Lehmann's bounds on two ¹A₁ levels of He₂H₂⁴⁺ (R × 2R rectangle, R = 1.5 bohr)

Two electrons move in the continuum around fixed nuclei: He(1), He(2), H(1) and H(2) go round a rectangle, whose side He(1)–He(2) is R and whose side He(2)–H(1) is 2R, where R = 1.5. In atomic units Ĥ = h₁ + h₂ + 1/r₁₂, with h = −∇²/2 − 2/r_He(1) − 2/r_He(2) − 1/r_H(1) − 1/r_H(2). Energies omit the nuclear repulsion, 1/1.5 + 4/1.5 + 2·2/3 + 2·2/3.354 ≈ 5.859. The point group is C2v, with He(1) at (0, −0.75, −1.00), He(2) at (0, 0.75, −1.00), H(1) at (0, 0.75, 2.00) and H(2) at (0, −0.75, 2.00). In the sector ¹A₁ (totally symmetric), the levels are E₀ ≤ E₁ ≤ …, with each multiplet counted once. Enclose the lowest few together.

Energy bounds are rounded outwards (lower ones and ρ down, upper ones up), and certified gaps are rounded up. The height above E₀ and its percentage come from the printed bounds.

The states of h below −0.839 are counted by the eigenvalues above 1 of its Birman–Schwinger kernel. Expanding that in 2024 Sturmians, with a bound on the rest, shows that eigenvalue number 29 is at most 0.988, so there are only 28: 12×a₁ + 7×b₂ + 6×b₁ + 3×a₂. Gaussian orbitals |i⟩ approximate those, and 3×b₂ + 2×b₁ + 4×a₁ + a₂ more allow for correlation. Bounds on their residuals prove h ≥ Σ eᵢ|i⟩⟨i| − 0.839(1 − P), where P projects on all 38. These are the main ones used below, with their radius about the centre of charge, their mean inverse distance from each kind of centre (which shows where they sit) and their e:

orbital | √⟨r²⟩ | ⟨1/r_He(1)⟩ | ⟨1/r_H(1)⟩ | e
1a₁ | 1.36 | 1.39 | 0.32 | −4.298
1b₂ | 1.51 | 1.43 | 0.32 | −3.452
2a₁ | 1.97 | 0.43 | 0.87 | −2.637
3a₁ | 2.1 | 0.59 | 0.56 | −2.095
4a₁ | 2.6 | 0.55 | 0.32 | −1.800
5a₁ | 2.4 | 0.62 | 0.33 | −1.616
6a₁ | 3.1 | 0.37 | 0.38 | −1.388

Without repulsion a configuration has its bare energy, the sum of its e. A state with an electron outside P is only known to lie above −4.298 − 0.839 = −5.137, a ceiling on every bound from these orbitals. Bazley's projection restores part of the repulsion: by Cauchy–Schwarz, 1/r₁₂ is at least the operator that is (Q r₁₂ Q)⁻¹ on a set Q of configurations and 0 elsewhere, so that replacement lowers every level.

Alone in Q, a configuration is lifted by 1/⟨r₁₂⟩, which is less than its true ⟨1/r₁₂⟩, while the others stay at their bare energies. The lowest few are:

sector | configuration | bare | ⟨r₁₂⟩ | bare + 1/⟨r₁₂⟩ | ⟨1/r₁₂⟩
¹A₁ | (1a₁)² | −4.298 − 4.298 = −8.596 | 1.246 | −7.79 | 1.07
¹A₁ | 1a₁ 2a₁ | −4.298 − 2.637 = −6.935 | 2.687 | −6.56 | 0.453
¹A₁ | (1b₂)² | −3.452 − 3.452 = −6.904 | 1.471 | −6.22 | 0.997
¹A₁ | 1a₁ 3a₁ | −4.298 − 2.095 = −6.393 | 2.181 | −5.93 | 0.652
¹A₁ | 1a₁ 4a₁ | −4.298 − 1.800 = −6.098 | 2.432 | −5.69 | 0.566
¹A₁ | 1a₁ 5a₁ | −4.298 − 1.616 = −5.914 | 2.244 | −5.47 | 0.604
¹A₁ | 1a₁ 6a₁ | −4.298 − 1.388 = −5.686 | 3.290 | −5.38 | 0.377

That projection supplies a ρ ≤ Eₙ. Take the lowest n Ritz functions ψ of K correlated Gaussians, with upper bounds λ and residuals r = (Ĥ − λ)ψ. If their matrix of (Ĥ − x)(Ĥ − ρ) has k negative eigenvalues, then at least k levels lie between x and ρ, so Eₙ₋ₖ > x. That is Lehmann's bound. Even with half its kinetic energy, h is certified to stay above −7. So with T the electrons' kinetic energy and any s > 0, Ĥ + c ≥ (T + s)/2 for c = 14 + s/2. Dividing the product by Ĥ + c gives a weighted bound, in which (ρ + c)μ takes the place of ‖r‖² when x is near λ, for a certified μ ≥ 2⟨r|(T + s)⁻¹|r⟩. For comparison, "one by one" estimates the gap from applying that to single functions from the top down, each taking as its ρ the better of the result for the level above and Bazley's bound on it.

¹A₁ has 16·17/2 (a₁⊗a₁) + 10·11/2 (b₂⊗b₂) + 8·9/2 (b₁⊗b₁) + 4·5/2 (a₂⊗a₂) = 237 configurations. With Q made from the lowest orbitals:

orbitals | size of Q | E₀ ≥ | E₁ ≥ | E₂ ≥
1 | 1 | −7.794 | −6.935 | −6.904
2 | 2 | −7.761 | −6.935 | −6.393
3 | 4 | −7.759 | −6.559 | −6.393
4 | 5 | −7.756 | −6.559 | −6.393
6 | 10 | −7.752 | −6.548 | −6.138
9 | 21 | −7.735 | −6.545 | −6.128
13 | 35 | −7.732 | −6.542 | −6.113
28 | 133 | −7.723 | −6.540 | −6.102
33 | 184 | −7.712 | −6.538 | −6.087
38 | 237 | −7.685 | −6.537 | −6.041

Take n = 2, ρ = −6.041, s = 5 and c = 16.5. In brackets is each Ritz value's gap to its weighted lower bound, with both rounded outwards:

K | λ₀ | λ₁ | seconds
8 | −7.589 (0.444) | −6.470 (1.265) | 0.5
16 | −7.613 (0.143) | −6.501 (0.461) | 1.1
32 | −7.622 (0.026) | −6.512 (0.130) | 2.8
64 | −7.6240 (0.0044) | −6.515 (0.022) | 8.3
128 | −7.62428 (0.00046) | −6.5157 (0.0027) | 27
256 | −7.624307 (0.000066) | −6.51575 (0.00033) | 100

At K = 256, the certified gaps compare with the estimates from the matrix's diagonal alone:

level | ‖r‖²/(ρ − λ) | unweighted gap | μ(ρ + c)/(ρ − λ) | weighted gap | one by one
E₀ | 0.193/1.583307 ≈ 0.12 | 0.13 | 9.81×10⁻⁶·10.459/1.583307 ≈ 6.5×10⁻⁵ | 0.000066 | 8.8×10⁻⁵
E₁ | 0.115/0.47475 ≈ 0.24 | 0.25 | 1.48×10⁻⁵·10.459/0.47475 ≈ 0.00033 | 0.00033 | 0.00033

level | leading configurations (uncertified) | best enclosure | height above E₀
E₀ | (1a₁)² 95% | [−7.624373, −7.624307] | —
E₁ | 1a₁ 2a₁ 94% | [−6.51608, −6.51575] | [1.108227, 1.108623] (±0.018%)